Barta bounds for the 3dσ level of SH¹⁶⁺ at R = 1.2

An electron in ℝ³ has H = −½Δ − 16/r_A − 1/r_B in atomic units, with A and B fixed 1.2 apart. With ξ = (r_A+r_B)/1.2 and η = (r_B−r_A)/1.2, 3dσ is f(ξ)g(η), where f has no node and g has 2 nodes. We enclose its energy E without any integral.

Bounds are rounded outwards (lower ones down, upper ones up). Gaps come from the printed bounds.

For E = −(25/18)p², 2r_Ar_B(H−E) acts on fg as the sum of
X = −(ξ²−1)∂² − 2ξ∂ + p²(ξ²−1) − 20.4ξ and Y = −(1−η²)∂² + 2η∂ + p²(1−η²) − 18η.
X's lowest eigenvalue α and Y's third β grow with p and cancel at 3dσ, so α + β ≥ 0 at some p proves E ≥ −(25/18)p². Barta's inequality, applied between the nodes, keeps them within the ranges of Xf/f and Yg/g for trial functions with the right numbers of nodes. These ratios have poles unless Xf and Yg vanish at the nodes.

From below, take p = 3.375, t = (ξ−1)/(ξ+1) in [0,1), and f = (ξ+1)^(2.0223) e^(−3.375ξ)h(t). Then Xf/f has the term (6.75×3.0223 − 20.4)ξ ≥ 0.000525, and the rest is −15.6728 − 4.0897t − [t(1−t)²h″ + (1 − 11.4554t − 3.0446t²)h′]/h. Put h = exp(∫v dt) with v = 0.348. That makes the rest
−16.0208 − 0.2243t + 1.3017t² − 0.1211t³,
whose turning and end values are −16.0208 at t = 0, −16.0306 at 0.09 and −15.0645 at 1. Adding the ξ term's 0.000525, α ≥ −16.031.
Put g = (η−0.5084)(η−0.9155)exp(∫v dη) with v = ℓ + (η−0.5084)(η−0.9155)(−0.0936 + 0.1786η), where ℓ ≈ 3.0699 + 0.1418η has the least degree that makes Yg vanish at 0.5084 and 0.9155. Then Yg/g = 11.3906 − 18η − 11.3906η² − (1−η²)(9.5170 + 1.4722η − 1.4417η² + 0.8318η³ + 0.2490η⁴ − 0.1243η⁵ + 0.0319η⁶) + 2η(3.0264 + 0.3582η − 0.3479η² + 0.1786η³) − (−14.2198 − 13.5665η − 0.1193η² + 0.8830η³ − 0.7144η⁴), the last bracket coming from differentiating the factor (η−0.5084)(η−0.9155). That is
16.0934 + 0.1470η + 0.4038η² − 0.9384η³ − 0.6191η⁴ + 0.9560η⁵ + 0.2171η⁶ − 0.1243η⁷ + 0.0319η⁸,
whose turning and end values are 16.0867 at η = −1, 16.2419 at −0.75, 16.0829 at −0.13, 16.1514 at 0.40, 16.0841 at 0.82 and 16.1675 at 1. So β ≥ 16.082, α + β ≥ 0.051, and E ≥ −(25/18)(3.375)² ≥ −15.83. Here and below, coefficients are shown rounded, but each step and value uses the exact ones.

From above, take p = 3.34, and f = (ξ+1)^(2.053) e^(−3.34ξ)h(t). Then Xf/f has the term (6.68×3.053 − 20.4)ξ ≤ −0.00596, and the rest is −15.7670 − 4.2148t − [t(1−t)²h″ + (1 − 11.254t − 3.106t²)h′]/h. Put h = exp(∫v dt) with v = 0.294. That makes the rest
−16.0610 − 0.9926t + 1.0860t² − 0.0864t³,
whose turning and end values are −16.0610 at t = 0, −16.2968 at 0.49 and −16.0540 at 1. Adding the ξ term's −0.00596, α ≤ −16.059.
Put g = (η−0.507)(η−0.915)exp(∫v dη) with v = ℓ + (η−0.507)(η−0.915)(−0.08 + 0.097η), where ℓ ≈ 3.0876 + 0.0904η has the least degree that makes Yg vanish at 0.507 and 0.915. Then Yg/g = 11.1556 − 18η − 11.1556η² − (1−η²)(9.5544 + 1.0842η − 0.9765η² + 0.4832η³ + 0.0958η⁴ − 0.0423η⁵ + 0.0094η⁶) + 2η(3.0505 + 0.2492η − 0.2179η² + 0.097η³) − (−14.3898 − 13.2032η − 0.2011η² + 0.5959η³ − 0.388η⁴)
= 15.9910 + 0.2199η + 0.0747η² − 0.4307η³ − 0.4903η⁴ + 0.5255η⁵ + 0.0864η⁶ − 0.0423η⁷ + 0.0094η⁸,
whose turning and end values are 15.3988 at η = −1, 16.0566 at 0.42, 15.9433 at 0.99 and 15.9436 at 1. So β ≤ 16.057, α + β ≤ −0.002, and E ≤ −(25/18)(3.34)² ≤ −15.49.

At p = 3.375, α's floor −16.031 becomes −19.77 without the coefficient 0.348. At p = 3.375, β's floor 16.082 becomes 11.73 with the node 0.5084 at 0.4584, 3.28 with the node 0.5084 at 0.5584, −58.36 with the node 0.9155 at 0.8655, −260.63 with the node 0.9155 at 0.9655, 15.54 without the coefficient −0.0936 and 15.05 without the coefficient 0.1786. Without (ξ+1)^(2.0223), Xf/f would fall like −13.65ξ and give no bound.

Tuning p, the nodes and the polynomials in the two exponents, of the listed degrees in t and η, gives these bounds on E. It starts from a fit to the finite-difference results below. The slack is how far the floors lie under α and β at the true p.
degrees | lower | upper | gap/(−E) | slack under α, β | time
0, 2 | −20.9 | −15.1 | 37% | 4, 0.7 | 80 ms
0, 3 | −19.5 | −15.2 | 27% | 4, 0.2 | 70 ms
1, 4 | −15.76 | −15.59 | 1.1% | 0.007, 0.04 | 0.1 s
1, 5 | −15.73 | −15.61 | 0.76% | 0.007, 0.008 | 0.2 s
2, 6 | −15.7068 | −15.7032 | 0.023% | 0.001, 0.0007 | 0.1 s
3, 8 | −15.70455 | −15.70385 | 0.0045% | 8×10⁻⁶, 0.0002 | 0.2 s
4, 10 | −15.704301 | −15.704267 | 0.00022% | 1×10⁻⁶, 1×10⁻⁵ | 0.2 s

Finite differences, uncertified, give E ≈ −15.7043 and α = −β ≈ −16.07, with g vanishing at η ≈ 0.508 and 0.915.